Order of two Bloch levels at Γ in a tetragonal lattice with space group P4₂bc

A particle in the infinite continuum has H = −∇² + V, with

V = −0.4 C₁ − 0.5 C₂ − 0.5 C₃
C₁ = sin 2z
C₂ = cos 2x cos z − cos 2y cos z
C₃ = sin 2x sin y − sin x sin 2y

The coordinates are the phases bᵢ·r of the cell's reciprocal basis, so ∇² = ∂x² + ∂y² + 0.75∂z², with energies in units of ħ²b₁²/2m. Reciprocal vectors G = (h, j, l) have integer entries, and |G|² = h² + j² + 0.75l².

At Bloch vector k = (0, 0, 0), sector A is odd under (x, y, z) → (−x + π, y + π, z) and (−y + π, −x + π, z + π). Sector B is even under (y + π, x + π, z + π), and odd under (−x + π, y + π, z). Bound their lowest levels, E_A and E_B, and Δ = E_B − E_A.

Bounds are rounded outwards (lower ones down, upper ones up). Percentages and bounds on Δ come from the printed numbers.

Term by term V ≥ −(0.4×1 + 0.5×2 + 0.5×2) = −2.4, and subdividing the cell proves V ≥ v = −1.49.

Sector A has symmetrized waves of kinetic energy 1, 1.75, 1.75, …, of which 16 are needed.

function | kinetic energy t | mean square
f₁ = cos x + cos y | 1 | 1
f₂ = cos x cos z − cos y cos z | 1.75 | 1/2
f₃ = cos x sin z − cos y sin z | 1.75 | 1/2
f₄ = sin x sin y cos z | 2.75 | 1/8
f₅ = cos x cos 2z + cos y cos 2z | 4 | 1/2
f₆ = cos x sin 2z + cos y sin 2z | 4 | 1/2
f₇ = cos 2x cos y + cos x cos 2y | 5 | 1/2
f₈ = cos 2x cos y cos z − cos x cos 2y cos z | 5.75 | 1/4
f₉ = cos x sin 3z − cos y sin 3z | 7.75 | 1/2
f₁₀ = cos 2x cos y cos 2z + cos x cos 2y cos 2z | 8 | 1/4
f₁₁ = sin 2x sin 2y cos z | 8.75 | 1/8
f₁₂ = cos 3x + cos 3y | 9 | 1
f₁₃ = cos 3x cos z − cos 3y cos z | 9.75 | 1/2
f₁₄ = sin 3x sin y − sin x sin 3y | 10 | 1/2
f₁₅ = sin 3x sin y cos z + sin x sin 3y cos z | 10.75 | 1/4
f₁₆ = cos 3x cos 2z + cos 3y cos 2z | 12 | 1/2

C₁f₁ = f₆
C₂f₁ = (1/2) f₂ + f₈ + (1/2) f₁₃
C₃f₁ = (1/2) f₁₄
Vf₁ = −0.25 f₂ − 0.4 f₆ − 0.5 f₈ − 0.25 f₁₃ − 0.25 f₁₄
C₁f₂ = (1/2) f₃ + (1/2) f₉
C₂f₂ = (1/4) f₁ + (1/4) f₅ − (1/2) f₇ − (1/2) f₁₀ + (1/4) f₁₂ + (1/4) f₁₆
C₃f₂ = f₄ − f₁₁ + (1/2) f₁₅
Vf₂ = −0.125 f₁ − 0.2 f₃ − 0.5 f₄ − 0.125 f₅ + 0.25 f₇ − 0.2 f₉ + 0.25 f₁₀ + 0.5 f₁₁ − 0.125 f₁₂ − 0.25 f₁₅ − 0.125 f₁₆

So f₁ has energy θ = 1, and squared couplings (after normalization) w₂ = 0.25²/2 = 0.03125, w₆ = 0.4²/2 = 0.08, w₈ = 0.5²/4 = 0.0625, w₁₃ = 0.25²/2 = 0.03125 and w₁₄ = 0.25²/2 = 0.03125. Orthogonal to f₁ and f₂, H ≥ t + v ≥ 1.75 − 1.49 = 0.26. So E = 0.23 is a lower bound if the Schur complement of H − E on f₁ and f₂ is nonnegative. Each other function lowers that by at most the product of its couplings over t + v − E, which leaves [[a, b], [b, c]], with
a = 0.77 − 0.08/2.28 − 0.0625/4.03 − 0.03125/8.03 − 0.03125/8.28 ≥ 0.7117
c = 0.76 − 0.02/0.03 − 0.03125/1.03 − 0.0078125/2.28 − 0.03125/3.28 − 0.02/6.03 − 0.015625/6.28 − 0.03125/7.03 − 0.015625/7.28 − 0.015625/9.03 − 0.0078125/10.28 ≥ 0.0351
b = −0.125
As a > 0 and ac ≥ b², E_A ≥ 0.23. From above, f₁ + u f₂ has energy (1 − 0.25 u + 0.875 u²)/(1 + 0.5 u²), and u = 0.32 gives E_A ≤ 0.961.

Sector B starts at t = 1, 1.75, 1.75, …, of which 13 are needed.

function | t | mean square
g₁ = cos x − cos y | 1 | 1
g₂ = cos x cos z + cos y cos z | 1.75 | 1/2
g₃ = sin x sin y | 2 | 1/4
g₄ = cos x sin 2z − cos y sin 2z | 4 | 1/2
g₅ = cos 2x cos y − cos x cos 2y | 5 | 1/2
g₆ = sin x sin y sin 2z | 5 | 1/8
g₇ = cos 2x cos y cos z + cos x cos 2y cos z | 5.75 | 1/4
g₈ = sin 2x sin 2y | 8 | 1/4
g₉ = cos 3x − cos 3y | 9 | 1
g₁₀ = cos 3x cos z + cos 3y cos z | 9.75 | 1/2
g₁₁ = sin 3x sin y + sin x sin 3y | 10 | 1/2
g₁₂ = sin 3x sin y cos z − sin x sin 3y cos z | 10.75 | 1/4
g₁₃ = cos 3x cos 2y − cos 2x cos 3y | 13 | 1/2

C₁g₁ = g₄
C₂g₁ = (1/2) g₂ − g₇ + (1/2) g₁₀
C₃g₁ = g₃ − g₈ + (1/2) g₁₁
Vg₁ = −0.25 g₂ − 0.5 g₃ − 0.4 g₄ + 0.5 g₇ + 0.5 g₈ − 0.25 g₁₀ − 0.25 g₁₁
C₁g₃ = g₆
C₂g₃ = (1/2) g₁₂
C₃g₃ = (1/4) g₁ + (1/4) g₅ − (1/4) g₉ + (1/4) g₁₃
Vg₃ = −0.125 g₁ − 0.125 g₅ − 0.4 g₆ + 0.125 g₉ − 0.25 g₁₂ − 0.125 g₁₃

Here θ = 1, and w₂ = 0.25²/2 = 0.03125, w₃ = 0.5²/4 = 0.0625, w₄ = 0.4²/2 = 0.08, w₇ = 0.5²/4 = 0.0625, w₈ = 0.5²/4 = 0.0625, w₁₀ = 0.25²/2 = 0.03125 and w₁₁ = 0.25²/2 = 0.03125. Keeping g₁ and g₃, with E = 0.214 below 1.75 − 1.49:
a = 0.786 − 0.03125/0.046 − 0.08/2.296 − 0.0625/4.046 − 0.0625/6.296 − 0.03125/8.046 − 0.03125/8.296 ≥ 0.0387
c = 0.4465 − 0.0278125/3.296 − 0.015625/7.296 − 0.015625/9.046 − 0.0078125/11.296 ≥ 0.4335
b = −0.125
As a > 0 and ac ≥ b², E_B ≥ 0.214. From above, g₁ + u g₃ has energy (1 − 0.25 u + 0.5 u²)/(1 + 0.25 u²), and u = 0.47 gives E_B ≤ 0.941.

So far −0.747 ≤ Δ ≤ 0.711, which leaves the order open. Now let P project on a sector's n functions of least kinetic energy, listed above or not. Ritz's upper bound ignores the rest. Schur's lower bound keeps the couplings to them, but lowers V to −1.49 among them. Aronszajn's lowers W = V + 1.49 ≥ 0 to WP(PWP)⁻¹PW, and also bounds the second level, which Temple's inequality needs.

sector | n | Ritz (upper) | Schur | Aronszajn | Temple | (upper − best lower)/splitting | time
A | 1 | 1.00 | 0.21 | 0.23 | no bound | 1297% | 4 ms
A | 3 | 0.958 | 0.867 | 0.875 | −0.102 | 140% | 4 ms
A | 7 | 0.930 | 0.899 | 0.900 | 0.671 | 51% | 4 ms
A | 18 | 0.9137 | 0.9048 | 0.9050 | 0.7962 | 15% | 5 ms
A | 41 | 0.906275 | 0.906240 | 0.906241 | 0.905290 | 0.057% | 8 ms
A | 96 | 0.90624384 | 0.90624347 | 0.90624348 | 0.90622718 | 0.00061% | 20 ms
B | 1 | 1.00 | 0.20 | 0.23 | no bound | 1297% | 4 ms
B | 3 | 0.96 | 0.38 | 0.43 | −9.81 | 892% | 4 ms
B | 9 | 0.876 | 0.838 | 0.840 | 0.590 | 61% | 4 ms
B | 20 | 0.8485 | 0.8466 | 0.8466 | 0.8251 | 3.2% | 5 ms
B | 46 | 0.846891 | 0.846856 | 0.846857 | 0.845981 | 0.057% | 9 ms
B | 102 | 0.84685906 | 0.84685893 | 0.84685893 | 0.84685413 | 0.00022% | 21 ms

Hence −0.05938491 ≤ Δ ≤ −0.05938442, and B is lower. Among all the levels at this k (uncertified), E_A is band 7 and E_B is band 3.

First-order perturbation theory gives Δ = 0, missing the splitting. Second order gives 1 − 0.03125/0.75 − 0.08/3 − 0.0625/4.75 − 0.03125/8.75 − 0.03125/9 ≈ 0.91147 for A, which is provably too high, by about 8.8% of |Δ|. For B it gives 1 − 0.03125/0.75 − 0.0625/1 − 0.08/3 − 0.0625/4.75 − 0.0625/7 − 0.03125/8.75 − 0.03125/9 ≈ 0.84004, which is provably too low, by about 11% of |Δ|.

Against E_B ≈ 0.84686, at n = 9 the Ritz value, 0.87552, is 0.02866 too high and the Schur bound, 0.83856, is 0.00830 too low. The omitted part of the state has mean kinetic energy 7.1 and mean potential −0.2 (uncertified), where the bound assumes −1.49. Giving every omitted function the least of their kinetic energies, 5.75, makes the Schur bound 0.82050, which multiplies its error by 3.2. Using the floor −2.4 instead makes the Schur bound 0.82911, which multiplies its error by 2.1.